Is there a complete gap above band 1 of a rhombohedral lattice with space group R3̄m?

An atom in the infinite continuum has H = −∇² + V with

V = −0.6 [cos(x + z) + cos(y − z) + cos(x − y − z)].

The coordinates are the phases bᵢ·r of the conventional cell's reciprocal basis, so ∇² = ∂x² + ∂x∂y + ∂y² + 0.75∂z², with energies in units of ħ²b₁²/2m. Reciprocal vectors G = (h, j, l) have integer entries with j + l − h divisible by 3, and |G|² = h² + hj + j² + 0.75l². Bound Δ = min E₂(k) − max E₁(k), over the whole Brillouin zone of the primitive cell. Γ is the point k = 0.

Bounds are rounded outwards (lower ones down, upper ones up), and squared distances are rounded up. Percentages and bounds on Δ come from the printed numbers, unless marked “before rounding” or “by slope”.

Term by term, V ≥ v = −(0.6×3) = −1.8. Treated as separate oscillators (uncertified), the wells give Δ ≈ 1.3.

well at (in units of π) | per primitive cell | V | curvatures κ | quanta √(2κ) | lowest level
(0, 0, 0) | 1 | −1.80 | 0.900, 0.900, 1.35 | 1.34, 1.34, 1.64 | 0.36

Symmetry and time reversal leave 1/12 of the zone, a polyhedron with corners (1/2, 1/2, 1/6), (1/2, 1/2, −1/6), (1, 0, −1/6), (0, 0, 7/6), (0, 0, −7/6) and (1, 0, −1/2), where |k|² ≤ 19/16. Plane waves up to a cutoff give upper bounds. On the rest H(k) ≥ d(G) = (|G| − |k|max)² − 1.8. If every d exceeds 1.6, subtracting Σ V|G⟩⟨G|V/(d − 1.6) over them (Schur) gives a lower matrix, whose levels below 1.6 are lower bounds at every k. Where a coarse search puts the edges, the two matrices give:

G² up to | waves | least d | E₁ at (1, 0, −1/2) | E₂ at (1/2, 0, 1/2)
4.75 | 25 | (√6.75 − 1.09)² − 1.8 ≈ 0.5 | ≤ 0.345, no lower bound | ≤ 0.525, no lower bound
10 | 75 | (√12 − 1.09)² − 1.8 ≈ 3.8 | [0.30730, 0.30821] | [0.50777, 0.50794]
16.75 | 135 | (√18.75 − 1.09)² − 1.8 ≈ 8.7 | [0.307804, 0.307840] | [0.507870, 0.507874]

With 135 waves, the symmetry points and corners show that Δ ≤ 0.508 − 0.307 = 0.201:

k | levels for V = 0 | E₁ | E₂
Γ | 0, 7/4 (×6) | [−0.295, −0.294] | [1.496, 1.497]
(1/2, 0, 1/2) | 7/16 (×2) | [−0.086, −0.085] | [0.507, 0.508]
(1/2, 1/2, 0) | 3/4 (×2) | [0.113, 0.114] | [0.596, 0.597]
(1, 0, −1/2) | 19/16 (×6) | [0.307, 0.308] | [0.808, 0.809]
(1/2, 1/2, 1/6) | 37/48 (×3) | [0.099, 0.100] | [0.615, 0.616]
(1, 0, −1/6) | 49/48 (×4) | [0.234, 0.235] | [0.797, 0.798]

In between, use that H(k) − |k|² is affine in k. Cut the domain into eight cells and freeze the lowest state of each centre. Its energy is at least E₁ and convex in k, so the corners prove E₁ ≤ 0.580:

corners (worst 6 cells) | top Ritz value there
(1/2, 1/2, 1/6), (1, 0, −1/6), (0, 0, 7/6), (0, 0, 0) | 0.284, 0.543, 0.580, −0.110
(1/4, 1/4, −1/2), (1, 0, −1/6), (0, 0, −7/6), (1, 0, −1/2) | −0.003, 0.560, 0.458, 0.504
(1/4, 1/4, −1/2), (1, 0, −1/6), (0, 0, 0), (1/2, 0, −2/3) | −0.019, 0.556, −0.176, 0.136
(1/4, 1/4, −1/2), (1/2, 1/2, −1/6), (0, 0, −7/6), (1, 0, −1/2) | −0.036, 0.261, 0.466, 0.543
(1/2, 1/2, 1/6), (1, 0, −1/6), (0, 0, 0), (1/4, 1/4, −1/2) | 0.316, 0.525, −0.171, 0.022
(1/2, 1/2, 1/6), (1/2, 1/2, −1/6), (1/4, 1/4, −1/2), (1, 0, −1/2) | 0.266, 0.141, 0.082, 0.503

For E₂, cut the domain afresh, and in each cell add to the lower matrix a large multiple of the projector on the centre's lowest state. That has rank one, so the least eigenvalue μ is still at most E₂. For any point c, μ − |k − c|² is concave in k, so its least value at the corners bounds the whole cell. With rounded entries this gives E₂ ≥ 0.166:

corners (worst 6 cells) | μ there | c | squared distance to c | least difference
(1/4, 1/4, −1/2), (1, 0, −1/6), (0, 0, 0), (0, 0, −7/6) | 0.557, 0.488, 1.417, 0.752 | (0.58, 0, −0.59) | 0.095, 0.311, 0.598, 0.586 | 0.166
(1/4, 1/4, −1/2), (1, 0, −1/6), (0, 0, −7/6), (1, 0, −1/2) | 0.586, 0.552, 0.716, 0.639 | (0.55, 0, −0.62) | 0.089, 0.357, 0.527, 0.214 | 0.189
(1/2, 1/2, 1/6), (1/2, 0, 1/2), (0, 0, 7/6), (0, 0, 0) | 0.442, 0.446, 0.731, 1.370 | (0.3, 0.3, 0.57) | 0.243, 0.074, 0.538, 0.514 | 0.193
(1/4, 1/4, −1/2), (1/2, 1/2, −1/6), (0, 0, −7/6), (1, 0, −1/2) | 0.574, 0.520, 0.688, 0.614 | (0.3, 0.27, −0.62) | 0.015, 0.294, 0.469, 0.385 | 0.219
(1/2, 1/2, 1/6), (1, 0, −1/6), (0, 0, 0), (1/4, 1/4, −1/2) | 0.446, 0.544, 1.392, 0.553 | (0.51, 0.32, −0.12) | 0.093, 0.188, 0.537, 0.199 | 0.353
(1/2, 1/2, 1/6), (1, 0, −1/6), (1/2, 0, 1/2), (0, 0, 0) | 0.479, 0.591, 0.457, 1.315 | (0.63, 0.12, 0.24) | 0.116, 0.231, 0.098, 0.531 | 0.359

Conversely, E₁ ≥ 0.307804 at (1, 0, −1/2) and E₂ ≤ 0.507874 at (1/2, 0, 1/2), so Δ ≤ 0.200070. The slack is the distance to that, as a share of its size. Now bisect the worst cell repeatedly, each half keeping its parent's bound if that is better. Here the corner values and distances aren't rounded. For comparison, the last column uses only that √(E + 1.8) has slope at most 1 in k, with at least as many cells.

cells | max E₁ ≤ | min E₂ ≥ | Δ ≥ | slack | time | Δ ≥, by slope
3 + 3 | 0.819 | −0.333 | −1.152 | 676% | 50 ms | −5.464
8 + 8 | 0.580 | 0.172 | −0.408 | 304% | 0.2 s | −4.011
40 + 40 | 0.433 | 0.431 | −0.002 | 101% | 0.9 s | −1.742
200 + 200 | 0.3101 | 0.5065 | 0.1964 | 1.8% | 5.0 s | −0.673
800 + 800 | 0.307840 | 0.507870 | 0.200030 | 0.020% | 21 s | −0.204

So 0.200030 ≤ Δ ≤ 0.200070, and the gap is complete. Before rounding, the cutoff's uncertainty in the two levels behind the upper bound makes up nearly all of this interval. Discarding the cells whose bounds rule them out puts the maximum within 0.073 of (1, 0, −1/2) and the minimum within 0.011 of (1/2, 0, 1/2), up to symmetry, so the gap is indirect. The oscillator estimate is about 6.5 times the gap.

The same proof at other depths gives:

V scaled by | max E₁ | min E₂ | Δ
0.25 | [1.007, 1.011] | [0.493, 0.498] | [−0.518, −0.509]
0.5 | [0.791, 0.795] | [0.526, 0.529] | [−0.269, −0.262]
0.75 | [0.555, 0.559] | [0.529, 0.532] | [−0.030, −0.023]
1 | [0.307804, 0.307840] | [0.507870, 0.507874] | [0.200030, 0.200070]

The gap opens between 0.75 and 1 times this depth.